A Landau-level droplet of eight spin-polarized fermions at L = 39 with V₁, V₃ and V₅ repulsion: bounds from smaller clusters

Eight spin-polarized fermions in the plane are restricted to one Landau level, with orbitals of angular momentum 0, 1, 2, … and total angular momentum L = 39, which leaves 52 states. A pair of relative angular momentum m (odd) has the energy V_m = 1 at m = 1, 0.5 at m = 3, 0.25 at m = 5 and 0 beyond. Bound the least interaction energy E.

Bounds are rounded outwards (lower ones down, upper ones up), the certificate's constant down, and the first term of each S(x) up. Gaps come from the printed numbers.

The energy is Σ V_m n_m, where n_m ≥ 0 is the mean number of pairs with that m, so conditions on the n_m bound it from below. The m of the 28 pairs sum to 8/2 times the part of L that isn't in the centre of mass, so Σ m n_m ≤ 8·39/2 = 156, a mean m ≤ 39/7. The optimum, on the convex hull of V_m, is n₃ = 10 and n₇ = 18, with V₃ = 0.5 and V₇ = 0, so E ≥ 10·0.5 + 18·0 → 5.00.

The guiding-centre structure factor at wave number √x is a mean square. Averaged over directions, that says S(x) = 4 exp(x/2) + Σ n_m L_m(x) ≥ 0, with Laguerre's L_m. With the first term rounded up, that optimum has S(0.6) ≈ 5.4 + 10·(−0.296) + 18·(−0.504) ≈ −6.6. Imposing it at 19 points up to x = 5 gives 8.91, at n₁ ≈ 6.78, n₃ ≈ 4.28, n₇ ≈ 13.67, n₁₁ ≈ 0.965 and n₁₃ ≈ 2.32 (rounded afterwards). The rounded certificate is V_m ≥ 0.8737 − 0.0726 m + 0.666 L_m(0.6) + 0.0207 L_m(3) + 0.0088 L_m(4) for m = 1, 3, …, 39, so E ≥ 28·0.8737 − 0.0726·156 − 0.666·5.4 − 0.0207·17.93 − 0.0088·29.56 ≥ 8.91.

Clusters give another bound. Let e_k(M) be the least energy of k particles with angular momentum M. Any k of the eight have the same energy per pair as the whole, and a mean internal M ≤ 39(k − 1)/7, so the lower convex hull of e_k over all M ≤ 39 bounds that energy. Only M near the mean are listed, but the hull also takes in the others, bounded by diagonalization or by the hull for k − 1.
k = 3, mean M ≤ 78/7: for M = 7 to 16, e₃ ≥ 1.6289, 1.3359, 0.9606, 0.9606, 0.812, 0.4657, 0.4657, 0.4657, 0.1751, 0.1751. The hull rests on M = 9 and 12, so E ≥ (28/3)·[(2/7)·0.9606 + (5/7)·0.4657] ≥ 5.66.
k = 4, mean M ≤ 117/7: for M = 12 to 21, e₄ ≥ 2.7192, 2.4546, 2.0823, 2.0823, 1.9613, 1.6733, 1.3793, 1.3793, 1.2981, 1.1663. The hull rests on M = 14 and 18, so E ≥ (28/6)·[(9/28)·2.0823 + (19/28)·1.3793] ≥ 7.49.
k = 5, mean M ≤ 156/7: for M = 18 to 27, e₅ ≥ 4.1324, 3.9295, 3.4863, 3.4863, 3.2824, 3.0497, 2.8697, 2.5892, 2.5892, 2.4544. The hull rests on M = 20 and 25, so E ≥ (28/10)·[(19/35)·3.4863 + (16/35)·2.5892] ≥ 8.61.
k = 6, mean M ≤ 195/7: for M = 23 to 32, e₆ ≥ 6.5712, 6.1565, 5.783, 5.6246, 5.139, 5.139, 4.9303, 4.6804, 4.417, 4.3687. The hull rests on M = 27 and 33, so E ≥ (28/15)·[(6/7)·5.139 + (1/7)·4.0227] ≥ 9.29.
k = 7, mean M ≤ 234/7: for M = 29 to 38, e₇ ≥ 8.9387, 8.7778, 8.3162, 7.9477, 7.6343, 7.4589, 7.0125, 7.0125, 6.8658, 6.5228. The hull rests on M = 28 and 35, so E ≥ (28/21)·[(11/49)·8.9387 + (38/49)·7.0125] ≥ 9.92.

From above, the best single configuration, in the orbitals 1, 2, 3, 4, 5, 7, 8, 9, has n₁, n₃, …, n₁₅ ≈ 7.31, 5.23, 4.45, 3.94, 2.91, 1.94, 1.20, 0.65 and, from all its unrounded n_m, E ≤ 11.05. Diagonalization gives 6.78, 5.15, 5.09, 3.78, 2.80, 1.97, 1.26, 0.76 and E ≤ 10.63.
bound | largest matrix | E ≥ | gap/10.63 | time
pairs | 1 | 5.00 | 53% | –
pairs and S(x) | 1 | 8.91 | 16% | 30 ms
k = 3 | 21 | 5.66 | 47% | 10 ms
k = 4 | 94 | 7.49 | 30% | 20 ms
k = 5 | 603 | 8.61 | 19% | 0.2 s
k = 6 | 532 | 9.29 | 13% | 0.1 s
k = 7 | 248 | 9.92 | 6.7% | 40 ms

For L = 36 to 41, the best of these methods, rerun at each L, put E in [10.86, 11.17], [10.55, 11.17], [10.24, 10.99], [9.92, 10.63], [9.61, 10.23], [9.31, 9.96].